Bottom of the lowest band, from local energies, in a rectangular lattice with plane group p2mm

A particle in the infinite continuum has H = −∇² + V, where

V = −1.5 C₁ + 2 C₂
C₁ = cos x
C₂ = cos x cos y

The coordinates are the phases bᵢ·r of the cell's reciprocal basis, so ∇² = ∂x² + 1.5∂y², with energies in units of ħ²b₁²/2m. Reciprocal vectors G = (h, j) have integer entries, and |G|² = h² + 1.5j². Bound the least energy E₀, which is measured from V's mean.

Bounds are rounded outwards (lower ones down, upper ones up). Percentages come from the printed numbers.

Term by term, V ≥ v = −(1.5×1 + 2×1) = −3.5. To improve on E₀ ≥ −3.5, write H = (∇ + ∇S)†·(∇ + ∇S) + ε, with S real and periodic. Here ε = V + ∇²S − |∇S|² is the local energy of exp(−S). The first term is nonnegative and annihilates exp(−S), so min ε ≤ E₀ ≤ max ε (Barta).

Build S from C₁ and C₂. Each symmetrized wave C below has −∇²C = tC, so its coefficient in ∇Cᵢ·∇Cⱼ is that in CᵢCⱼ times (tᵢ + tⱼ − t)/2.

wave | t | size at most
C₁ | 1 | 1
C₂ | 2.5 | 1
C₃ = cos y | 1.5 | 1
C₄ = cos 2x | 4 | 1
C₅ = cos 2x cos y | 5.5 | 1
C₆ = cos 2y | 6 | 1
C₇ = cos 2x cos 2y | 10 | 1

C₁² = 1/2 + (1/2) C₄, so |∇C₁|² = 1/2 − (1/2) C₄
C₁C₂ = (1/2) C₃ + (1/2) C₅, so ∇C₁·∇C₂ = (1/2) C₃ − (1/2) C₅
C₂² = 1/4 + (1/4) C₄ + (1/4) C₆ + (1/4) C₇, so |∇C₂|² = 5/8 + (1/8) C₄ − (1/8) C₆ − (5/8) C₇

For S = s₁C₁ + s₂C₂, ε has mean −0.5 s₁² − 0.625 s₂², and its terms include C₁ times −1.5 − s₁ and C₂ times 2 − 2.5 s₂.

The coefficients −1.5 and 0.8 would make ∇²S cancel V. Tuned for a term-by-term estimate, S = 0.8 C₂ gives
ε = −0.4 − 1.5 C₁ − 0.08 C₄ + 0.08 C₆ + 0.4 C₇.
The waves add up to at most 2.060 in size, so E₀ ≥ −2.46.

Tuned for the true minimum, S = −0.49 C₁ + 0.6 C₂ gives
ε = −0.34505 − 1.01 C₁ + 0.5 C₂ + 0.294 C₃ + 0.07505 C₄ − 0.294 C₅ + 0.045 C₆ + 0.225 C₇.
Subdivision proves −1.67 ≤ ε ≤ 1.6 everywhere.

Since min ε is concave in S, it can be maximized numerically, and then proved by subdivision. The listed waves join S in order of their terms' sizes in the last ε above. The shortfall is measured from the upper end of −1.28864 ≤ E₀ ≤ −1.28863, which Ritz's method and a Schur complement give in 511 fully symmetric functions (the ground state is positive, so it has that symmetry).

waves in S | rounded coefficients of C₁, C₂ | E₀ ≥ | relative shortfall | time
C₁ and C₂ | −0.49, 0.60 | −1.67 | 30% | 22 ms
+ C₃, C₅ | −0.97, 0.51 | −1.45 | 13% | 35 ms
+ C₄, C₆, C₇ | −1.0, 0.41 | −1.362 | 5.7% | 64 ms
+ 7 more from the previous row's ε | −1.2, 0.53 | −1.308 | 1.5% | 0.2 s
+ 14 more from the previous row's ε | −1.3, 0.53 | −1.2949 | 0.49% | 0.7 s

The dual of the first row minimizes the energy over densities subject only to the uncertainty relation ⟨−∇²⟩ ≥ (1/4) ⟨C₁⟩²/⟨1/2 − (1/2) C₄⟩ and those for other mixtures of C₁ and C₂. These means are uncertified:

mean of | relaxed density | ground state
C₁ | 0.78 | 0.77
C₂ | −0.56 | −0.49
−∇² | 0.60 | 0.85

Second-order perturbation theory gives −1.5²×(1/2)/1 − 2²×(1/4)/2.5 ≈ −1.525, which is provably too low, by about 18% of |E₀|.